Four charged spinless bosons on a sphere around a monopole

Four charged spinless bosons move on a continuous sphere of radius R = 0.2 bohr, pierced evenly by three flux quanta (all Landau levels, no Zeeman term). In units of R and ħ²/mR², and with kinetic momenta π, H = Σ½πᵢ² + ΣV over six pairs, with V = 0.2/r along the chord r. E is the lowest level with L = 6.

Bounds are rounded outwards (lower ones down, upper ones up). Gaps come from the printed numbers.

Shells l = 3/2, 5/2, 7/2, 9/2, … have energies 0.75, 3.25, 6.75, 11.25, … This symmetry first occurs in the configuration (3/2)⁴, and has 1, 1, 3, 2, 3, 6, 2, … multiplets at kinetic energies 3, 5.5, 8, 9, 10.5, 11.5, 13, … So r ≤ 2 gives E ≥ 3 + 6 × 0.1 = 3.6.

In Legendre polynomials 1/r = ΣPₖ and r = 4/3 − (4/5)P₁ − (4/21)P₂ − (4/45)P₃ − … By exchange symmetry and angular momentum J, that state and the first of some other symmetries have these numbers of pairs.
pair | J | ⟨1/r⟩ = ⟨P₀⟩ + ⟨P₁⟩ + … | ⟨r⟩ | L = 6 | L = 4 | L = 3 | L = 2
(3/2)², symmetric | 1 | 1 − 11/25 + 1/25 + 3/175 = 108/175 | 176/105 | 0 | 11/5 | 3 | 18/5
(3/2)², symmetric | 3 | 1 + 9/25 + 1/25 + 1/1225 = 1716/1225 | 2288/2205 | 6 | 19/5 | 3 | 12/5
For L = 6, first order is 3 + 0.2 × (8.4049), so E ≤ 4.681. Bazley's V ≥ Π(ΠV⁻¹Π)⁻¹Π, with Π projecting on this configuration, puts 1/⟨r⟩ for ⟨1/r⟩, giving 3 + 0.2 × (5.7823) ≈ 4.156. The untouched levels start at 5.5, so E ≥ 4.156.

Projecting V + c on all products under a kinetic cut leaves the others above cut − 6c. For example 1/(V + 4.7) ≈ 0.204 − 0.00737P₁ − 0.00670P₂ − 0.00616P₃ − … Against Rayleigh–Ritz there, relative to the Coulomb shift 1.59:
cut | multiplets | c | lower | upper | gap | time
8 | 2 | 0.5 | 4.408 | 4.610 | 13% | 5 ms
10.5 | 7 | 0.9 | 4.466 | 4.602 | 8.6% | 10 ms
13.5 | 18 | 1.4 | 4.496 | 4.597 | 6.4% | 30 ms
16.5 | 42 | 1.9 | 4.514 | 4.594 | 5.0% | 70 ms
21 | 88 | 2.7 | 4.529 | 4.593 | 4.0% | 0.17 s
26.5 | 197 | 3.6 | 4.539 | 4.592 | 3.3% | 0.42 s
33 | 416 | 4.7 | 4.547 | 4.591 | 2.8% | 2.0 s
At the last cut c = 0 would give 4.473. Altogether 4.547 ≤ E ≤ 4.591. In the trial state's main configurations, the projected (and trial) state has weight 0.976 (0.973) in (3/2)⁴, 0.022 (0.025) in (3/2)³(5/2) and 0.001 (0.001) in (3/2)²(5/2)², and its pairs average P₁ ≈ 0.284 (0.279), P₂ ≈ −0.002 (−0.005) and P₃ ≈ −0.009 (−0.010).

The same method encloses those other symmetries' lowest levels.
symmetry | first in | first order | lowest level | against E
L = 4 | (3/2)⁴ | 3 + 0.2 × (1.3577 + 5.3231) ≈ 4.336 | [4.259, 4.297] | 0.250 to 0.332 below
L = 3 | (3/2)⁴ | 3 + 0.2 × (1.8514 + 4.2024) ≈ 4.211 | [4.146, 4.177] | 0.370 to 0.445 below
L = 2 | (3/2)⁴ | 3 + 0.2 × (2.2217 + 3.3620) ≈ 4.117 | [4.072, 4.101] | 0.446 to 0.519 below